Ground-state energy of a 1:2:1 mixture of vortices with Z = 1, 4 and 20 in 2 dimensions

Classical vortices of the species P, Q and R, with charges Z = 1, 4 and 20, fill a plane in the proportions 1:2:1. The pair energy is −Z_i Z_j ln r. A rigid background of charge density −1 neutralizes them, so a formula unit takes the area 29. Bound E₀, the infimum of the energy per formula unit PQ₂R over all periodic arrangements, with any cell.

Bounds are rounded outwards (lower ones down, upper ones up). Gaps and other differences come from the printed bounds.

Spread each charge over a disc of radius a. That can only lower the repulsions, and the smeared system's field energy is nonnegative. Undoing the self-energy and the change in the background's attraction leaves (Z²/2)(ln a − 1/4) − πZa²/4 per particle (Onsager, Lieb and Narnhofer). With one radius for all, the best area is ΣZ²/ΣZ = 433/29, so a = 2.180 and E₀ ≥ 6.3 (bounds use the unrounded a). It's better to let each cover just the background that it neutralizes, which gives Z²(½ ln a − 3/8):
species | a | bound per particle | number
P | 0.56419 | −0.66119 | 1
Q | 1.1284 | −5.03375 | 2
R | 2.5231 | 35.10023 | 1
The sum is E₀ ≥ 24.371.

Neutral crystals can coexist as thick slabs, and their energies add. The table gives Ewald energies per particle. It has the pure crystals and the best compounds tried (overall or for this composition), whose free parameters are tuned within a range.
formula | structure type | if unmixed | change | value, at most
P | triangular | – | – | −0.660558
Q | triangular | – | – | −5.023761
R | triangular | – | – | 35.349742
PQ | checkerboard | −2.842160 | −0.00070 | −2.842856
QR | checkerboard | 15.162991 | −0.063 | 15.100432
P₂Q | double rows (b/a = 2.6) | −2.114959 | −0.00032 | −2.115279
P₂R | centred honeycomb | 11.342875 | −0.061 | 11.281463
QR₂ | double rows (b/a = 3.73) | 21.891908 | −0.036 | 21.855495
QR₂ | snub square | 21.891908 | −0.022 | 21.869767
P₄R | squares in squares | 6.541502 | −0.038 | 6.503370
The lowest combination with the right composition is (3/2) Q + (1/2) QR + (1/2) P₂R, with E ≤ 24.4870. Here QR is p4mm with a = 4.899, Q at (0, 0), R at (1/2, 1/2). Here P₂R is p6mm with a = 5.040, R at (0, 0), P at (1/3, 2/3). This state is 0.1160 above the better smearing bound. Overlaps account (from unrounded values) for 5.6% (P–R), 1.6% (Q–Q), 5.9% (Q–R) and 1.6% (R–R), and field energy for the rest.

More generally, replace each pair energy by a smooth h_ij(r) that is no larger. If the matrix of Fourier transforms ĥ_ij(k) is positive semidefinite, the sum of h over all pairs and self-pairs is a sum of squares over k, so keeping k = 0 alone gives E₀ ≥ [Σ n_i n_j ∫(h_ij − v_ij)/29 − Σ n_i h_ii(0)]/2, where n = 1, 2, 1 and v_ij is the true pair energy. A semidefinite program takes h_ij as a Gaussian-smoothed pair energy plus a polynomial in r² times a Gaussian, and interval arithmetic verifies it. Its dual is the relaxed optimum, a set of neighbour shells (uncertified, and counted only above 0.02 neighbours) that no crystal need have. The uniform discs aren't among these functions, which is why a low degree can do worse. The table has the nearest shell of the pairs with R. Gaps are relative to ΣZ² = 433, the coupling of a formula unit.
method | R around P | R around Q | R around R | lower bound | gap | seconds (per Gaussian width)
one radius | – | – | – | 6.3 | 4.2% | –
own radii | – | – | – | 24.371 | 0.027% | –
degree 3 | – | 19.9 at 4.54 | – | 23.08 | 0.32% | 1.0
degree 7 | 1.23 at 3.13 | 3.15 at 3.55 | 2.9 at 4.97 | 24.280 | 0.048% | 3.6
degree 15 | 2.4 at 3.00 | 2.13 at 3.53 | 3.34 at 4.91 | 24.4327 | 0.013% | 5.6
degree 25 | 2.97 at 2.99 | 1.28 at 3.52 | 4.3 at 4.91 | 24.4349 | 0.012% | 9.7
So 24.4349 ≤ E₀ ≤ 24.4870. For comparison, Q has 6 Q around Q at 2.15; QR has 4 Q around Q at 4.90, 4 R around Q at 3.46 and 4 R around R at 4.90; P₂R has 3 P around P at 2.91, 3 R around P at 2.91 and 6 R around R at 5.04.

Do the species mix? For one species with Z = 1 at density 1, the same method proves an energy ε of at least −0.6605588 per particle. By scaling, a fully separated state, whatever its crystals, has E ≥ Σ n Z²(ε + ¼ ln Z) ≥ 24.6416, and the pure crystals above give E ≤ 24.6417. The combination above is lower, so mixing saves between 0.1546 and 0.2068 per formula unit.